Choosing N-representability conditions beyond P, Q and G: 8 electrons in 8 orbitals of MnCH₃ with its Mn–C bond stretched to 2.80 Å

MnCH₃, with its Mn–C bond stretched from 2.05 to 2.80 Å. We keep 8 electrons in 8 localized RHF/def2-SVP orbitals, and freeze the other 26. Filled in the mean field: 1 = d(Mn), 2 = d′(Mn), 3 = d′′(Mn), 4 = σ(Mn–C). Empty: 5 = σ*(Mn–C), 6 = d′′′(Mn), 7 = outer d(Mn), 8 = outer d′(Mn). Outer orbitals lie beyond the valence shells.

H = Σ h_pq E_pq + ½ Σ (pq|rs)(E_pq E_rs − δ_qr E_ps), where E_pq = a_p†a_q + b_p†b_q, and a and b annihilate up and down electrons. Our bounds are for this finite model, defined by these rounded integrals, with h_pq = h_qp, (pq|rs) = (qp|rs) = (rs|pq) and all others zero. Repulsion integrals under 8 were replaced by their mean field. All energies are in millihartree.
h11 = −4527, h22 = −4527, h33 = −4331, h44 = −2275, h55 = −2402, h66 = −4601, h77 = −2559, h88 = −2559, h16 = −4, h18 = 945, h27 = 945, h34 = 264, h35 = 519, h45 = −292, h58 = −19, h68 = −1
(11|11) = 806, (11|22) = 744, (11|33) = 707, (11|44) = 262, (11|55) = 339, (11|66) = 760, (11|77) = 567, (11|88) = 605, (22|22) = 806, (22|33) = 707, (22|44) = 262, (22|55) = 339, (22|66) = 779, (22|77) = 605, (22|88) = 567, (33|33) = 720, (33|44) = 263, (33|55) = 335, (33|66) = 729, (33|77) = 546, (33|88) = 546, (44|44) = 429, (44|55) = 304, (44|66) = 266, (44|77) = 247, (44|88) = 247, (55|55) = 289, (55|66) = 343, (55|77) = 310, (55|88) = 310, (66|66) = 841, (66|77) = 588, (66|88) = 576, (77|77) = 510, (77|88) = 470, (88|88) = 509
(12|12) = 31, (13|13) = 29, (15|15) = 8, (16|16) = 32, (17|17) = 13, (18|18) = 136, (23|23) = 29, (25|25) = 8, (26|26) = 22, (27|27) = 136, (28|28) = 13, (34|34) = 8, (35|35) = 30, (36|36) = 25, (37|37) = 14, (38|38) = 14, (45|45) = 89, (57|57) = 16, (58|58) = 16, (67|67) = 9, (68|68) = 13, (78|78) = 20
(11|18) = −210, (11|27) = −190, (11|34) = −45, (11|35) = −97, (11|36) = −9, (11|45) = 69, (22|16) = 13, (22|18) = −190, (22|27) = −210, (22|34) = −45, (22|35) = −97, (22|36) = 9, (22|45) = 69, (22|58) = 9, (33|16) = −11, (33|18) = −171, (33|27) = −171, (33|34) = −48, (33|35) = −102, (33|45) = 67, (44|18) = −11, (44|27) = −11, (44|34) = −13, (44|35) = −15, (44|45) = −104, (55|18) = −28, (55|27) = −28, (55|34) = −14, (55|35) = −25, (55|45) = −28, (66|13) = −13, (66|18) = −199, (66|27) = −206, (66|34) = −48, (66|35) = −104, (66|45) = 70, (77|16) = 8, (77|18) = −109, (77|27) = −111, (77|34) = −27, (77|35) = −57, (77|45) = 57, (77|58) = 12, (88|18) = −111, (88|27) = −109, (88|34) = −27, (88|35) = −57, (88|45) = 57, (88|58) = −10
(12|17) = −10, (12|28) = −10, (12|57) = 8, (12|78) = 19, (13|58) = 11, (15|38) = 8, (16|68) = −11, (17|28) = 13, (18|27) = 111, (18|34) = 20, (18|35) = 46, (18|45) = −11, (23|57) = 11, (25|37) = 8, (26|67) = −8, (27|34) = 20, (27|35) = 46, (27|45) = −11, (34|35) = 14, (35|45) = −8, (36|58) = 8, (47|57) = 8, (48|58) = 8, (57|78) = 11

How cheaply can we bound the energy E of the lowest singlet to within 7? The variational 2-RDM (two-electron reduced density matrix) lower bound, or bootstrap, is a semidefinite program. Its unknowns are the one- and two-body moments (expectation values), and it minimizes ⟨H⟩ under conditions that the true state meets. The moments that it finds, the minimizer, need not be those of any state. They can be taken real, and averaged over spin rotations and the changes of orbitals' signs that leave H unchanged. We start with the sum rules ⟨N⟩ = 8, ⟨E_pq N⟩ = 8⟨E_pq⟩ and ⟨S²⟩ = 0, and with ⟨O†O⟩ ≥ 0 for every O that removes two electrons (the P condition), adds two (Q) or moves one (G). At each step we try further conditions, going on to larger ones, up to a limit, if none gains much. We shortlist them by their results, and from that list keep the cheapest that meets the target, or else the cheapest that gains at least three quarters as much as the best.

For orbital 1, say, α1 = a1†a1, β1 = b1†b1, α1′ = 1 − α1, n1 = E11, m1 = 2 − n1, S1 is its spin, and z1, s1 and d1 project on zero, single and double occupation. A configuration lists the number of electrons in each orbital. The upper bound comes from a truncated configuration-interaction (CI) trial state, here multireference CISD (up to two electrons moved from 22220000, 22121000 or 22202000), at −17045.29. Its main configurations, with their weights rounded down, are 22220000 82.5%, 22121000 5.1%, 22202000 3.5%, 22112000 1.5%, 20220200 1.3%, 02220200 1.3%. We build several such states with the help of full CI, which is affordable here, and pick one with a small error. Full CI also guides the search, by showing how much is left to gain. Numbers are computed in floating point unless they are called proved. Proved bounds are rounded outwards. Unproved energies and gains can be off by 1 in their last digit, as we round them so that they add up. Working uses the printed numbers, an expectation value given without working uses the unrounded moments, and a 0 may be a small number rounded.

Step 1. P, Q and G give −17063.71, which leaves a gap of 18.42. We show a few of the moments, rounded, in units of 10⁻⁴. We mostly pick ones that differ a lot from the trial state's, or that a test below depends on.
moment | meaning | trial state | minimizer
d7 | outer d(Mn) doubly occupied | 21 | 62
m3 | holes in d′′(Mn) | 1110 | 2840
n6 | electrons in d′′′(Mn) | 886 | 2628
z4 | σ(Mn–C) empty | 372 | 364
m4n5 | holes in σ(Mn–C) times electrons in σ*(Mn–C) | 1878 | 2987
S2·S7 | spin correlation of d′(Mn) and outer d(Mn) | −63 | −64
E54 | an electron from σ(Mn–C) to σ*(Mn–C) | 1121 | 1645
Against the trial state, the minimizer changes the terms of H that move no electrons by +23.1. Among the others, it saves most on moving an electron from σ(Mn–C) to σ*(Mn–C) (−9.3), then an electron from d′′(Mn) to σ*(Mn–C) (−7.5), then two electrons from d(Mn) and d′(Mn) to outer d(Mn) and outer d′(Mn) (−5.0).
With K = n5 + n6 + n7 + n8 electrons excited, ⟨K(K − 1)⟩/⟨K⟩ would be 1 for double excitations alone. It is 0.89 in the trial state and 1.64 in the minimizer, whose excitations come in larger bunches.

To find the numbered tests, we scan thousands of simple inequalities at the minimizer, and pick a few that it breaks, favouring short ones with a large estimated gain.

(1) The spin of d′(Mn) can couple to outer d(Mn) only while that holds one electron, and S2·S7 is −¾ in a singlet and ¼ in a triplet. So S2·S7 ≥ −¾ s7.
⟨¾ s7 + S2·S7⟩ = ¾(46) + (−64) = −29.5, which is impossible. The trial state gives 2.4.

(2) X = n5 − m4, the electrons in σ(Mn–C) and σ*(Mn–C) less 2, takes integer values, so X² ≥ X.
⟨X⟩ = ⟨n5 − m4⟩ = 3543 − 1558 = 1985
⟨X²⟩ = ⟨m4 + n5 + 2 z4 + 2 d5 − 2 m4n5⟩ = 1558 + 3543 + 2(364) + 2(889) − 2(2987) = 1633
⟨½X(X − 1)⟩ = ½(1633) − ½(1985) = −176, which is impossible. The trial state gives 39. Mixing in 176/215 ≈ 82% of the trial state would repair it, so alone it can close at most that much of the gap.

Erdahl's T1 condition is ⟨O†O + OO†⟩ ≥ 0 for any sum O of products of three annihilators. The three-body terms cancel. T2 is like T1, but for products of a creator followed by two annihilators. T2′ extends T2 by letting each of its two squares add its own single annihilators, on any of the same orbitals, to O. Braces limit O to some orbitals. Three sets in braces give the orbitals for each of O's three factors. Doublet or quartet limits O to that spin. We can ask that a few orbitals have a positive reduced density matrix, with only the electron numbers and spins that the other orbitals can complete. Its higher moments are new unknowns, shared with any other condition on those orbitals.
A condition's cost is its number of Lagrange multipliers: one for an equation or inequality, and r(r + 1)/2 for each spin block with r rows, which makes 6304 for P, Q and G. Its least eigenvalue is that of its matrix at the current minimizer, in the moments' units, with a row for each distinct product of operators. Its gain is the rise in the bound when we add it and solve again. A density matrix has a row for each allowed state. Higher moments are chosen to make the least eigenvalue as large as possible, even where kept conditions share them.
To search for good orbitals for a type of condition, we estimate the gains of many choices, solve with up to three of the most promising, and list the best. Other candidates may just take the orbitals of a numbered test. In all we solve with 13 conditions, and list 9.
condition | cost | least eigenvalue | gain
(1) alone | 1 | – | 0.11
(2) alone | 1 | – | 0.74
density matrix of {4,5} | 15 | −22 | 0.74
(1) for every choice of orbitals | 56 | – | 0.20
T2′ on {2,7} | 81 | −22 | 0.14
quartet T2 on {1,2,7,8} | 300 | −30 | 0.79
T2 on {1,3,4}†{4,5}{3,4,5} | 345 | −210 | 0.59
quartet T2 on {1,3,4,5,6}†{3,5,6}{4,5,6} | 465 | −245 | 0.85
T1 on {4,5}{3,4,5}{1,2,3,5,6,7,8} | 1312 | −227 | 4.28
We keep T1 on {4,5}{3,4,5}{1,2,3,5,6,7,8}, and the gap falls to 14.14.

Step 2.
moment | meaning | trial state | minimizer
d7 | outer d(Mn) doubly occupied | 21 | 57
d8 | outer d′(Mn) doubly occupied | 21 | 48
m3 | holes in d′′(Mn) | 1110 | 2273
n6 | electrons in d′′′(Mn) | 886 | 2260
E54 | an electron from σ(Mn–C) to σ*(Mn–C) | 1121 | 1556
⟨K(K − 1)⟩/⟨K⟩ is 1.51, against 0.89 in the trial state.

(3) W = 2 S2·S7 + S5·S7 vanishes unless outer d(Mn) has an unpaired electron. If only orbital 2 has one too, W ≥ −3/2, and if only 5 has, W ≥ −¾. If both have, W is ¾ in the quartet and −¾ ± ½√3 in the doublets. So, rounding down, W ≥ −(13/8) s7.
⟨(13/8) s7 + 2 S2·S7 + S5·S7⟩ = (13/8)(59) + 2(−76) + (−12) ≈ −68, which is impossible. The trial state gives 9.2.

(4) An odd number of electrons in d(Mn) leaves a net spin. With Y = m1 − 1 and T = S1 + 2 S8, Y + 2Tz is odd, so its square is at least 1, and averaging over rotations gives 3Y² + 4T² ≥ 3.
⟨Y²⟩ = ⟨1 − m1 + 2 z1⟩ = 10000 − 765 + 2(249) = 9733
⟨T²⟩ = ⟨¾ s1 + 3 s8 + 4 S1·S8⟩ = ¾(268) + 3(79) + 4(−73) = 146
⟨3Y² + 4T² − 3⟩ = 3(9733) + 4(146) − 30000 = −217, which is impossible. The trial state gives 41.

We solve with 24 conditions, and list 12. From a long list like this one we also drop some at random, but never the best of all.
condition | cost | least eigenvalue | gain
density matrix of {1,8} | 15 | −2.6 | 0.06
(4) for every choice of orbitals | 56 | – | 0.23
T2′ on {2,7} | 81 | −22 | 0.21
quartet T2 on {1,2,7,8} | 300 | −28 | 0.72
(3) for every choice of orbitals | 336 | – | 0.31
density matrix of {1,2,3,6} | 945 | −5.7 | 1.41
T2 on {4,5,6}†{3,4,5}{3,4,6} | 1074 | −220 | 0.31
density matrices of {1,2,3,6} and {1,2,7,8} | 1890 | −5.7 | 2.46
T2 on {3,4,5,6}†{3,4,6}{1,3,5,6} | 3906 | −245 | 0.58
quartet T2 on {1,2,3,5,7,8} | 4095 | −32 | 1.23
T1 on {1,2,3,4,5,6,8} | 6958 | −297 | 2.23
T2 on {1,3,4,5,6}†{1,3,5,6}{1,3,4,5,6} | 8535 | −314 | 0.86
We keep the density matrices of {1,2,3,6} and {1,2,7,8}, and the gap falls to 11.68.

Step 3.
moment | meaning | trial state | minimizer
m2 | holes in d′(Mn) | 432 | 1137
m3 | holes in d′′(Mn) | 1110 | 2167
n6 | electrons in d′′′(Mn) | 886 | 2202
E54 | an electron from σ(Mn–C) to σ*(Mn–C) | 1121 | 1504
E81E72 | electrons from d(Mn) to outer d′(Mn) and from d′(Mn) to outer d(Mn) | −1191 | −1434
⟨K(K − 1)⟩/⟨K⟩ is 1.50, against 0.89 in the trial state.

We solve with 9 conditions, and list 7.
condition | cost | least eigenvalue | gain
T2′ on {2,3,4,5} | 2928 | −115 | 0.47
quartet T2 on {1,3,4,5,6,8} | 4095 | −194 | 1.12
T2 on {1,3,4,5,6}†{3,5,6}{1,3,4,5,8} | 10345 | −182 | 0.70
T2′ on {2,3,4,5,7} | 10455 | −153 | 1.13
all of T1 | 15792 | −169 | 2.58
T2′ on {1,3,4,5,6,8}†{1,3,5,6}{3,4,5,6,8} | 23271 | −261 | 1.99
quartet T2 | 25200 | −197 | 1.83
We keep all of T1, and the gap falls to 9.10.

Step 4.
moment | meaning | trial state | minimizer
m3 | holes in d′′(Mn) | 1110 | 2110
n5 | electrons in σ*(Mn–C) | 1826 | 2731
n6 | electrons in d′′′(Mn) | 886 | 1982
E54 | an electron from σ(Mn–C) to σ*(Mn–C) | 1121 | 1494
E81E72 | electrons from d(Mn) to outer d′(Mn) and from d′(Mn) to outer d(Mn) | −1191 | −1385
Against the trial state, the minimizer changes the terms of H that move no electrons by +20.5. Among the others, it saves most on moving an electron from σ(Mn–C) to σ*(Mn–C) (−7.0), then two electrons from d(Mn) and d′(Mn) to outer d(Mn) and outer d′(Mn) (−4.2), then an electron from d′′(Mn) to σ*(Mn–C) (−3.9).
⟨K(K − 1)⟩/⟨K⟩ is 1.32, against 0.89 in the trial state.

We solve with 7 conditions, and list 6.
condition | cost | least eigenvalue | gain
density matrices of {1,5,8}, {2,3,7}, {2,5,7} and {3,4,5} | 420 | −1.9 | 0.30
quartet T2 on {1,2,3,5,7,8} | 4095 | −7.4 | 0.39
quartet T2 | 25200 | −55 | 0.76
T2 on {1,3,4,5,6,8}†{1,3,4,5,6}{1,3,4,5,6,8} | 26250 | −68 | 0.56
T2′ on {1,2,3,4,5,6,8}†{3,4,5,6,8}{1,3,4,5,6,7,8} | 64816 | −131 | 1.70
T2 on {1,3,4,5,6,7,8}†{1,3,4,5,6,8}{1,3,4,5,6,7,8} | 67494 | −72 | 0.68
We keep T2′ on {1,2,3,4,5,6,8}†{3,4,5,6,8}{1,3,4,5,6,7,8}, and the gap falls to 7.40.

Step 5.
moment | meaning | trial state | minimizer
d7 | outer d(Mn) doubly occupied | 21 | 31
m3 | holes in d′′(Mn) | 1110 | 1878
n6 | electrons in d′′′(Mn) | 886 | 1786
S2·S7 | spin correlation of d′(Mn) and outer d(Mn) | −63 | −72
E54 | an electron from σ(Mn–C) to σ*(Mn–C) | 1121 | 1509
⟨K(K − 1)⟩/⟨K⟩ is 1.12, against 0.89 in the trial state.

(5) This tests the amplitude for moving an electron from d′(Mn) to outer d(Mn) with the T2 operators u = b7†a2a7, v = b8†a2a8, w = b5†a3a7 and x = b5†a5a7, writing (u,v) for ⟨u†v + vu†⟩.
(u,u) = ⟨α2α7β7′ + α2′α7′β7⟩ = ⟨½ n7 − d7 + ⅔ S2·S7⟩ = ½(162) − 31 + ⅔(−72) = 2
(v,v) = ⟨α2α8β8′ + α2′α8′β8⟩ = ⟨½ n8 − d8 + ⅔ S2·S8⟩ = ½(155) − 27 + ⅔(9) = 56.5
(w,w) = ⟨α3β5′α7 + α3′β5α7′⟩ = ⟨½ n7 + ¼ m3n5 − ¼ m3n7 − ¼ n5n7 + ⅓ S3·S5 + ⅓ S3·S7 + ⅓ S5·S7⟩ = ½(162) + ¼(1802) − ¼(114) − ¼(65) + ⅓(−689) + ⅓(15) + ⅓(−25) ≈ 254
(x,x) = ⟨α5β5′α7 + α5′β5α7′⟩ = ⟨½ n5 − d5 + ⅔ S5·S7⟩ = ½(2581) − 735 + ⅔(−25) ≈ 539
(u,v) = ⟨−a7†b8†b7a8⟩ = ⟨⅔ S7·S8⟩ = ⅔(−11) ≈ −7.3
(u,w) = ⟨−a3†b7†b5a2⟩ = ⟨−⅓ E32E75 − ⅙ E72E35⟩ = −⅓(−207) − ⅙(255) = 26.5
(u,x) = ⟨−a5†b7†b5a2⟩ = ⟨−⅙ E72n5 − ⅓ E52E75⟩ = −⅙(−362) − ⅓(68) ≈ 38
(v,w) = 0
(v,x) = 0
(w,x) = ⟨−a5†a3β5 + a5†a3α7⟩ = ⟨−½ E53n5 + ⅙ E53n7 − ⅙ E73E57⟩ = −½(−142) + ⅙(−8) − ⅙(3) ≈ 69
For O = 17u + 2v − w − x, (O,O) = 289(2) + 4(56.5) + 254 + 539 + 68(−7.3) − 34(26.5) − 34(38) − 4(0) − 4(0) + 2(69) ≈ −954, which is impossible. The trial state gives 357.

condition | cost | least eigenvalue | gain
(5) with any coefficients | 10 | −3.3 | 0.08
T2 on {5,7,8}†{7,8}{2,3,5} | 837 | −3.4 | 0.08
quartet T2 on {1,2,3,5,6,7,8} | 10878 | −6.3 | 0.33
T2 on {1,2,3,5,7,8}†{3,7,8}{1,2,5,8} | 11802 | −4.0 | 0.25
quartet T2 on {1,2,4,5,7,8}†{1,3,4,5,6,7,8}{2,3,4,5,6,7,8} | 14196 | −8.0 | 0.30
quartet T2 | 25200 | −11 | 0.39
We keep quartet T2 on {1,2,3,5,6,7,8}, and the gap falls to 7.07.

In one more step we solve with 1 condition, but the one that we would keep narrows the gap by under 1%. We stop without it.

These five additions cost 94688, and fall short of the target. Leaving out each addition in turn would lose 0.00, 0.11, 1.15, 1.51 and 0.33. For comparison, P, Q and G would leave 10.43 with all of T1 at a cost of 15792, or 5.13 with all of T2′ at a cost of 164856.

For the conditions that we kept, the Lagrange multipliers write H as a constant plus terms with nonnegative expectation values (a sum-of-squares certificate, too long to print). Rounding them and the trial state, checking in exact arithmetic and rounding the result outwards proves −17052.37 ≤ E ≤ −17045.28.
Evaluating the certificate in the trial state shows where the remaining gap is, rounded so as to add up: 0.60 in P, 0.04 in Q, 2.76 in G, 0.17 in the density matrices of {1,2,3,6} and {1,2,7,8}, 1.88 in all of T1, 1.39 in T2′ on {1,2,3,4,5,6,8}†{3,4,5,6,8}{1,3,4,5,6,7,8} and 0.23 in quartet T2 on {1,2,3,5,6,7,8}. The other condition has under 0.01. Full CI gives −17049.34, so 4.05 of the gap is the trial state's own error.